Two-photon Rabi model: lowest level of a sector

A doublet (σz = ±1, σ₊ = σ₋† = |↑⟩⟨↓|) couples to an untruncated oscillator a. In units of a's quantum,
H = a†a + 0.5σz + 0.2(a² + a†²)(σ₊ + σ₋).
Enclose the lowest energy E among the states that H connects to |0,↓⟩ (no quanta).

Bounds are rounded outwards (lower ones down, upper ones up). Gaps, misses and percentage errors come from the printed numbers.

a²σ₊ annihilates |0,↓⟩, and a†²σ₊ and a†²σ₋ alternately generate |0,↓⟩, |2,↑⟩, |4,↓⟩, |6,↑⟩, |8,↓⟩, …. In this chain d(n) = ⟨n|H|n⟩ and β(n) = ⟨n−1|H|n⟩², counting sites from 0.
|4j,↓⟩: d(2j) = 4j − 0.5, β(2j) = 0.04(4j)(4j−1).
|4j+2,↑⟩: d(2j+1) = (4j+2) + 0.5 = 4j + 2.5, β(2j+1) = 0.04(4j+2)(4j+1).
Thus d = −0.5, 2.5, 3.5, 6.5, 7.5, 10.5, 11.5, 14.5, … and β = 0, 0.08, 0.48, 1.2, 2.24, 3.6, 5.28, 7.28, ….

For any weight q > 0, a link can lower the energy by at most qψ(n)² + (β/q)ψ(n−1)², by a completed square. So H ≥ diag R, with R(n) = d(n) − q(n) − β(n+1)/q(n+1) and q(0) = 0. The weights q(2j) = 0.8(4j) and q(2j+1) = 0.8(4j+2) give
R(2j) = 4j − 0.5 − 0.8(4j) − 0.05(4j+1) = 0.6j − 0.55,
R(2j+1) = 4j + 2.5 − 0.8(4j+2) − 0.05(4j+3) = 0.6j + 0.75.
So R = −0.55, 0.75, 0.05, 1.35, 0.65, … and E ≥ R(0) = −0.55.

Now keep sites 0 to 3 exact. Beyond site 3, R(n) ≥ R(4) = 0.65 ≥ x = −0.5277, so there the pivots of H − x, eliminated inwards by p(n) = d(n) − x − β(n+1)/p(n+1), are at least q(n). From q(4) = 6.4, rounding down:
p(3): 7.0277 − 2.24/6.4 → 6.6777
p(2): 4.0277 − 1.2/6.6777 → 3.8479
p(1): 3.0277 − 0.48/3.8479 → 2.9029
p(0): 0.0277 − 0.08/2.9029 → 0.0001
All are positive, so E ≥ −0.5277. The state ψ = (50, −5, 1) has Σψ² = 2526 and Σdψ² = −1250 + 62.5 + 3.5 = −1184, and the links subtract 2(250√0.08 + 5√0.48) ≥ 148.34, so ⟨H⟩ ≤ (−1184 − 148.34)/2526 ≤ −0.5274.

The coupling lowers the level by S = d(0) − E ≈ 0.0276. Each row is a separate certificate, whose pivots keep more digits than the worked ones.
last site kept | lower (pivots) | upper (chain cut there) | gap/S | time
1 | −0.5278 | −0.5264 | 0.051 | 4 ms
2 | −0.527582 | −0.527507 | 0.0027 | 3 ms
3 | −0.5275595 | −0.5275567 | 1.0e-4 | 4 ms
4 | −0.52755902 | −0.52755888 | 5.1e-6 | 4 ms
5 | −0.5275589840 | −0.5275589786 | 2.0e-7 | 4 ms

The bound −0.55 misses by 81% of S, of which 55% is ⟨R⟩ − R(0) and 45% the dropped squares. Uncertified, ⟨a†a⟩ ≈ 0.0201 and ⟨σz⟩ ≈ −0.981.

Second-order perturbation theory about site 0 gives −0.5 − 0.08/3 ≈ −0.5266667, which is too high by 3.2% of S. Fourth order adds (0.08/3²)(0.08/3 − 0.48/4) ≈ −0.0008296, and the sum, −0.5274963, is too high by 0.23% of S. Without the odd links (rotating-wave approximation) the lowest level is the unpaired |0,↓⟩, at −0.5, which is too high by 100% of S.

With the couplings scaled by λ, new round weights, and the miss and S taken from each row's upper bound:
λ | bound from the least R | E | its miss/S
0.25 | −0.50313 | [−0.50167, −0.50166] | 89%
0.5 | −0.51250 | [−0.50672, −0.50671] | 86%
1.5 | −0.6000 | [−0.5651, −0.5650] | 54%
2 | −0.7000 | [−0.6259, −0.6258] | 59%